The hyperfine ground state of a donor with 53 nuclei

A spin 1/2, S₁, has H = Σ A S₁·I (model values, MHz) with 1 × ⁷⁵As (I = 3/2, A = 60), 4 × ²⁹Si (I = 1/2, A = 24), 6 × ²⁹Si (I = 1/2, A = 20), 6 × ²⁹Si (I = 1/2, A = 15), 12 × ²⁹Si (I = 1/2, A = 6) and 24 × ²⁹Si (I = 1/2, A = 1). Bound the lowest energy E₀.

Bounds are rounded outwards (lower ones down, upper ones up), term by term in the sums for δ. Errors come from the printed bounds.

E₀ is at least the sum of the minima of H's parts, and for spins a ≤ b a dot product lies between −a(b+1) and ab. Nucleus by nucleus, E₀ ≥ −60×(1/2)×(3/2 + 1) − 4×24×(1/2)×(1/2 + 1) − 6×20×(1/2)×(1/2 + 1) − 6×15×(1/2)×(1/2 + 1) − 12×6×(1/2)×(1/2 + 1) − 24×1×(1/2)×(1/2 + 1) = −376.5.

Call the groups' total spins S₂ to S₇. A star of bonds has no sign problem, so by Perron–Frobenius the ground state has each at its largest size, K = 3/2 for S₂, 4×1/2 = 2 for S₃, 6×1/2 = 3 for S₄, 6×1/2 = 3 for S₅, 12×1/2 = 6 for S₆ and 24×1/2 = 12 for S₇. Lieb–Mattis gives its total spin, S = |3/2 + 2 + 3 + 3 + 6 + 12 − 1/2| = 27. The collinear state gives E₀ ≤ −(1/2)×(60×3/2 + 24×2 + 20×3 + 15×3 + 6×6 + 1×12) = −145.5, and group by group E₀ ≥ −60×(1/2)×(3/2 + 1) − 24×(1/2)×(2 + 1) − 20×(1/2)×(3 + 1) − 15×(1/2)×(3 + 1) − 6×(1/2)×(6 + 1) − 1×(1/2)×(12 + 1) = −208.5.

Slice the couplings into nested layers, each with one coupling to a sum of spins S(…):
  36 S₁·S₂ ≥ −36×(1/2)×(3/2 + 1) = −45
  4 S₁·S(2,3) ≥ −4×(1/2)×(7/2 + 1) = −9
  5 S₁·S(2,3,4) ≥ −5×(1/2)×(13/2 + 1) = −18.75
  9 S₁·S(2,3,4,5) ≥ −9×(1/2)×(19/2 + 1) = −47.25
  5 S₁·S(2…6) ≥ −5×(1/2)×(31/2 + 1) = −41.25
  S₁·S(2…7) ≥ −1×(1/2)×(55/2 + 1) = −14.25
So E₀ ≥ −175.5.

For spin 1/2 and A > 0 the ground state has every group up and the central spin down, mixed with single flip-flops. Its energy is −ΣAK/2 − δ, where the secular equation reads δ = Σ A²K/(2ΣAK + 2δ − A). Here 2ΣAK = 582 and A²K = 60²×3/2 = 5400, 24²×2 = 1152, 20²×3 = 1200, 15²×3 = 675, 6²×6 = 216, 1²×12 = 12. The right side falls with δ, so upper and lower bounds alternate, starting from half the largest A:
  δ ≤ 30 gives δ ≥ 5400/582 + 1152/618 + 1200/622 + 675/627 + 216/636 + 12/641 ≥ 9.27 + 1.86 + 1.92 + 1.07 + 0.33 + 0.01 = 14.46
  δ ≥ 14.46 gives δ ≤ 5400/550.92 + 1152/586.92 + 1200/590.92 + 675/595.92 + 216/604.92 + 12/609.92 ≤ 9.81 + 1.97 + 2.04 + 1.14 + 0.36 + 0.02 = 15.34
  δ ≤ 15.34 gives δ ≥ 5400/552.68 + 1152/588.68 + 1200/592.68 + 675/597.68 + 216/606.68 + 12/611.68 ≥ 9.77 + 1.956 + 2.024 + 1.129 + 0.356 + 0.019 = 15.254
  δ ≥ 15.254 gives δ ≤ 5400/552.508 + 1152/588.508 + 1200/592.508 + 675/597.508 + 216/606.508 + 12/611.508 ≤ 9.774 + 1.958 + 2.026 + 1.13 + 0.357 + 0.02 = 15.265
So E₀ ≥ −(582/4 + 15.265) = −160.765, and E₀ ≤ −160.754.

From above, couple spins of sizes a and b to c (a ⊗ b → c), step by step. In a coupled state Sᵢ acts as gᵢS(X) (projection theorem), with g = 1 at first. Joining X to Y adds the energy G times the product S(X)·S(Y), where G = Σ A gᵢgⱼ over the bonds between them:
  Align S(2,3,4,5) to 19/2: g = 3/19 for spin 3/2, 4/19 for spin 2 and 6/19 for spin 3.
  Align S(6,7) to 18: g = 1/3 for spin 6 and 2/3 for spin 12.
  S₁ with S(2,3,4,5), 1/2 ⊗ 19/2 → 9: product (90 − 0.75 − 99.75)/2 = −5.25, G = 60×(3/19) + 24×(4/19) + 20×(6/19) + 15×(6/19) = 486/19, energy −5103/38; g scales by (0.75 − 5.25)/90 = −1/20 and 21/20.
  S(1…5) with S(6,7), 9 ⊗ 18 → 27: product (756 − 90 − 342)/2 = 162, G = 6×(−1/20)×(1/3) + 1×(−1/20)×(2/3) = −2/15, energy −21.6.
So E₀ ≤ −5103/38 − 21.6 < −155.88, with S = 27.

Diagonalizing 7 states certifies −160.7615 ≤ E₀ ≤ −160.7614 MHz. Measured from the upper end, and relative to the 15.2614 that it gains below the collinear state, the errors are 1414% for nuclei, 313% for groups, 96.6% for layers, 0.024% for δ's lower bound on E₀ and 32% for the coupled state. At total Sᶻ = 27, ⟨Sᶻ⟩ ≈ −0.449 for S₁, 1.466 for S₂, 1.994 for S₃, 2.994 for S₄, 2.996 for S₅, 5.999 for S₆ and 12.000 for S₇.